Squares of differential operators for a quartic dispersion

(a) On the line, with p = −i d/dx, let H = p⁴ + 6p² + (1/2)x⁴. Enclose E₀, the infimum of ⟨H⟩.
(b) As in (a), with H = p⁴ + 6p² + 2x⁴.
(c) As in (a), with H = p⁴ + 6p² + 3x⁴.

Bounds are rounded outwards (lower ones down, upper ones up). Gaps and percentages come from the rounded numbers as printed.

(a) H is real, so take ψ real. Products are reduced by parts: ∫fψψ′ = −½∫f′ψ², ∫fψ′ψ″ = −½∫f′ψ′² and ∫fψψ″ = ∫(½f″ψ² − fψ′²).

The squares
  ‖ψ″ + (1/4)ψ‖² = ⟨p⁴ − (1/2)p² + 1/16⟩
  (1/2)‖x²ψ − ψ‖² = ⟨(1/2)x⁴ − x² + 1/2⟩
  (13/2)‖ψ′ + (5/13)xψ‖² = ⟨(13/2)p² + (25/26)x² − 5/2⟩
  (1/26)‖xψ‖² = ⟨(1/26)x²⟩
add up to ⟨H − 31/16⟩, so E₀ ≥ 31/16 > 1.937.

Mixing xψ′ into the squares does better:
  ‖ψ″ + (7/10)x²ψ + (7/6)xψ′ + (13/60)ψ‖² = ⟨p⁴ − (7/180)px²p − (8/5)p² + (49/100)x⁴ − (161/75)x² + 1433/1200⟩
  (1/100)‖x²ψ + (5/3)xψ′ − ψ‖² = ⟨(1/36)px²p + (1/100)x⁴ − (7/100)x² + 2/75⟩
  (1/90)‖xψ′ + (5/4)ψ‖² = ⟨(1/90)px²p + 1/288⟩
  (38/5)‖ψ′ + (41/76)xψ‖² = ⟨(38/5)p² + (1681/760)x² − 41/10⟩
  (11/2280)‖xψ‖² = ⟨(11/2280)x²⟩
These add up to ⟨H − 4141/1440⟩, so E₀ ≥ 4141/1440 > 2.875.

The state e^(−3x²/10) has ⟨p⁴⟩ = 27/100, ⟨p²⟩ = 3/10 and ⟨x⁴⟩ = 25/12, so E₀ ≤ 27/100 + 9/5 + 25/24 = 1867/600 < 3.112.

The state (1 + x²/8)e^(−3x²/8) has ⟨p⁴⟩ = 273/1216, ⟨p²⟩ = 127/456 and ⟨x⁴⟩ = 1196/513, so E₀ ≤ 273/1216 + 127/76 + 598/513 < 3.062.

So 2.875 ≤ E₀ ≤ 3.062, a gap of 6.2% of the height above the least value of H's Weyl symbol (3.03). Numerically (uncertified) E₀ ≈ 3.0256. On the same scale the lower bounds 1.937 and 2.875 miss it by 36% and 5.0%, and the upper bounds 3.112 and 3.062 by 2.9% and 1.2%.

(b) The squares
  ‖ψ″ + (1/2)ψ‖² = ⟨p⁴ − p² + 1/4⟩
  2‖x²ψ − (3/4)ψ‖² = ⟨2x⁴ − 3x² + 9/8⟩
  7‖ψ′ + (9/14)xψ‖² = ⟨7p² + (81/28)x² − 9/2⟩
  (3/28)‖xψ‖² = ⟨(3/28)x²⟩
add up to ⟨H − 25/8⟩, so E₀ ≥ 25/8 > 3.12.

Mixing xψ′ into the squares does better:
  ‖ψ″ + (7/5)x²ψ + (33/20)xψ′ + (9/20)ψ‖² = ⟨p⁴ − (31/400)px²p − (51/20)p² + (49/25)x⁴ − (567/100)x² + 113/50⟩
  (1/25)‖x²ψ + xψ′ − 2ψ‖² = ⟨(1/25)px²p + (1/25)x⁴ − (7/25)x² + 6/25⟩
  (3/80)‖xψ′ + ψ‖² = ⟨(3/80)px²p⟩
  (171/20)‖ψ′ + (142/171)xψ‖² = ⟨(171/20)p² + (5041/855)x² − 71/10⟩
  (37/684)‖xψ‖² = ⟨(37/684)x²⟩
These add up to ⟨H − 23/5⟩, so E₀ ≥ 23/5 = 4.6.

The state e^(−x²/2) has ⟨p⁴⟩ = 3/4, ⟨p²⟩ = 1/2 and ⟨x⁴⟩ = 3/4, so E₀ ≤ 3/4 + 3 + 3/2 = 21/4 = 5.25.

The state (1 + x²/2)e^(−3x²/4) has ⟨p⁴⟩ = 171/272, ⟨p²⟩ = 31/68 and ⟨x⁴⟩ = 131/153, so E₀ ≤ 171/272 + 93/34 + 262/153 = 731/144 < 5.08.

So 4.60 ≤ E₀ ≤ 5.08, a gap of 9.6% of the height above the least value of H's Weyl symbol (5.01). Numerically (uncertified) E₀ ≈ 5.007. On the same scale the lower bounds 3.12 and 4.60 miss it by 38% and 8.1%, and the upper bounds 5.25 and 5.08 by 4.9% and 1.5%.

(c) The squares
  ‖ψ″ + (1/3)ψ‖² = ⟨p⁴ − (2/3)p² + 1/9⟩
  3‖x²ψ − (2/3)ψ‖² = ⟨3x⁴ − 4x² + 4/3⟩
  (20/3)‖ψ′ + (3/4)xψ‖² = ⟨(20/3)p² + (15/4)x² − 5⟩
  (1/4)‖xψ‖² = ⟨(1/4)x²⟩
add up to ⟨H − 32/9⟩, so E₀ ≥ 32/9 > 3.55.

Mixing xψ′ into the squares does better:
  ‖ψ″ + (43/25)x²ψ + (46/25)xψ′ + (13/25)ψ‖² = ⟨p⁴ − (34/625)px²p − (72/25)p² + (1849/625)x⁴ − (4816/625)x² + 1721/625⟩
  (26/625)‖x²ψ + (11/13)xψ′ − (17/13)ψ‖² = ⟨(242/8125)px²p + (26/625)x⁴ − (134/625)x² + 952/8125⟩
  (8/325)‖xψ′ + (3/8)ψ‖² = ⟨(8/325)px²p − 3/520⟩
  (222/25)‖ψ′ + (209/222)xψ‖² = ⟨(222/25)p² + (43681/5550)x² − 209/25⟩
  (11/222)‖xψ‖² = ⟨(11/222)x²⟩
These add up to ⟨H − 1099/200⟩, so E₀ ≥ 1099/200 > 5.49.

The state e^(−x²/2) has ⟨p⁴⟩ = 3/4, ⟨p²⟩ = 1/2 and ⟨x⁴⟩ = 3/4, so E₀ ≤ 3/4 + 3 + 9/4 = 6.

The state (1 + 2x²/5)e^(−4x²/5) has ⟨p⁴⟩ = 336/415, ⟨p²⟩ = 44/83 and ⟨x⁴⟩ = 13425/21248, so E₀ ≤ 336/415 + 264/83 + 40275/21248 < 5.89.

So 5.49 ≤ E₀ ≤ 5.89, a gap of 6.9% of the height above the least value of H's Weyl symbol (5.82). Numerically (uncertified) E₀ ≈ 5.819. On the same scale the lower bounds 3.55 and 5.49 miss it by 39% and 5.7%, and the upper bounds 6.00 and 5.89 by 3.1% and 1.2%.